Cutting an eight-site piece of the triangular lattice into fragments: lower bounds in the Hubbard model

The sites, with one orbital each, lie on a triangular grid:

 1   2   3
   4   5
 6   7   8

The 13 nearest-neighbour bonds are 1–2–3, 4–5, 6–7–8, 1–4, 2–4, 2–5, 3–5, 4–6, 4–7, 5–7 and 5–8. The Hamiltonian is H = −t Σ hᵢⱼ + U Σ nᵢ↑nᵢ↓, where hᵢⱼ = Σσ (c†ᵢσ cⱼσ + h.c.) hops along a bond. Here t = 1 and U = 8, so energies are in units of t.

We bound E₀, the lowest energy of this finite lattice model with seven electrons, using interacting pieces of at most six sites.

Bounds are rounded outwards (lower ones down, upper ones up), unless marked “about”. Gaps and percentages come from the printed numbers.

From above, the best determinant found gives −4.403 and a Lanczos vector of spin 1/2 over 3920 determinants gives E₀ ≤ −5.949, with a hopping energy of −8.35. For a lower bound, put xᵢ = nᵢ − 1 and qᵢ = xᵢ²/2. Since Σxᵢ = −1, the on-site terms equal 8Σqᵢ − 4, and any multiple μ(Σxᵢ + 1) can be subtracted. If H is cut into pieces, E₀ is at least the sum of their lowest eigenvalues, each taken over all electron numbers N and spins S (Anderson's bound).

Start with the stars (a site and its neighbours). A piece that lies inside a larger one is dropped. Each term is shared equally among those of the four pieces that contain it. Here μ = −1.2, which leaves a constant of −2.8. Like pieces share a row.

piece | how many | N, S | energy ≥
−0.5(h₁₂ + h₁₄ + h₂₃ + h₃₅) − (1/3)(h₂₄ + h₂₅) − 0.25h₄₅ + 4(q₁ + q₃) + (8/3)q₂ + 2(q₄ + q₅) + 0.6(x₁ + x₃) + 0.4x₂ + 0.3(x₄ + x₅) | 2 | 4, 0 | −0.935
−0.5(h₁₂ + h₁₄ + h₄₆ + h₆₇) − (1/3)(h₂₄ + h₂₅ + h₄₇ + h₅₇) − 0.25h₄₅ + 4(q₁ + q₆) + (8/3)(q₂ + q₇) + 2(q₄ + q₅) + 0.6(x₁ + x₆) + 0.4(x₂ + x₇) + 0.3(x₄ + x₅) | 2 | 6, 0 | −1.140

So E₀ ≥ −2.8 − 2×0.935 − 2×1.140 = −6.950. The pieces' ground states disagree: ⟨h₂₄⟩ is 0.13 in {1, 2, 4, 5, 6, 7} but 0.90 in {1, 2, 3, 4, 5} (the symmetry-averaged trial state has 0.62), and ⟨q₂⟩ is 0.053 in {1, 2, 4, 5, 6, 7} but 0.214 in {1, 2, 3, 4, 5} (the trial state has 0.129). Moving a little of a term to the piece where it contributes the higher energy raises the sum.

The next table tunes the shares, then adds a free-electron piece that spans the whole graph (its minimum is −Σ|one-electron levels|), and then lets overlapping pieces trade terms Sᵢ·Sⱼ, xᵢxⱼ and longer hops that cancel in the sum. Each entry has its own tuned μ.

pieces | how many | sites in each | equal | tuned | free piece | trades | gap/hopping energy | seconds
bonds | 13 | 2 | −15.142 | −15.023 | −10.329 | −10.329 | 52% | 0.4
stars | 4 | 5–6 | −6.937 | −6.428 | −6.428 | −6.285 | 4.0% | 4.8
connected triples | 24 | 3 | −11.214 | −8.402 | −8.329 | −8.110 | 26% | 1.3
triangles | 6 | 3 | −8.834 | −8.435 | −8.336 | −8.315 | 28% | 0.3
connected sets of four | 35 | 4 | −9.827 | −7.156 | −7.156 | −7.040 | 13% | 5.4
fused triangles (joined in pairs where they share a bond) | 5 | 4 | −8.165 | −7.181 | −7.181 | −7.089 | 14% | 0.6

For the stars, the three steps remove 52%, 0% and 14% of the equal shares' gap. Without the free piece, the tuned bonds do worse than simply dropping U, which gives about −12.12.

Here is a whole certificate on the stars, with the shares from the column “trades” rounded. Here μ = −1.75, which leaves a constant of −2.25. One piece is left with no terms. Copies are images under the symmetries of H. A piece's slack is its mean in the symmetry-averaged trial state less its bound.

piece | copies | N, S | energy ≥ | slack
−0.62(h₁₂ + h₂₃) − 0.44(h₁₄ + h₃₅) − 0.06(h₁₅ + h₃₄) − 0.36(h₂₄ + h₂₅) − 0.26h₄₅ + 4.02(q₁ + q₃) + 4.34q₂ + 0.93(q₄ + q₅) + 0.82(x₁ + x₃) + 1.01x₂ + 0.16(x₁x₂ + x₂x₃) − 0.67(x₁x₄ + x₃x₅) + 0.05(x₁x₅ + x₃x₄) − 0.03(x₂x₄ + x₂x₅) − 0.48x₄x₅ + 0.2(S₁·S₂ + S₂·S₃) − 0.09(S₁·S₄ + S₃·S₅) − 0.02(S₁·S₅ + S₃·S₄) + 0.09(S₂·S₄ + S₂·S₅) − 0.06S₄·S₅ | 2 | 5, 3/2 | −1.037 | 0.091
−0.38(h₁₂ + h₆₇) − 0.56(h₁₄ + h₄₆) + 0.06(h₁₅ + h₅₆) − 0.32(h₂₄ + h₂₅ + h₄₇ + h₅₇) − 0.24h₄₅ + 3.98(q₁ + q₆) + 1.83(q₂ + q₇) + 5.31q₄ + 0.83q₅ + 0.93(x₁ + x₆) + 0.37(x₂ + x₇) + 1.68x₄ + 0.07x₅ − 0.16(x₁x₂ + x₆x₇) + 0.67(x₁x₄ + x₄x₆) − 0.05(x₁x₅ + x₅x₆) + 0.72(x₂x₄ + x₄x₇) − 0.69(x₂x₅ + x₅x₇) + 0.48x₄x₅ − 0.2(S₁·S₂ + S₆·S₇) + 0.09(S₁·S₄ + S₄·S₆) + 0.02(S₁·S₅ + S₂·S₄ + S₄·S₇ + S₅·S₆) − 0.11(S₂·S₅ + S₅·S₇) + 0.06S₄·S₅ | 2 | 3, 1/2 | −0.997 | 0.094

So E₀ ≥ −2.25 − 2×1.037 − 2×0.997 = −6.318. The slacks of all copies add up to 0.370, which is this certificate's gap up to rounding, and 51% of that lies in the piece on {1, 2, 4, 5, 6, 7} and its image. The best entry in the table of all the cuts gives −6.285 ≤ E₀ ≤ −5.949.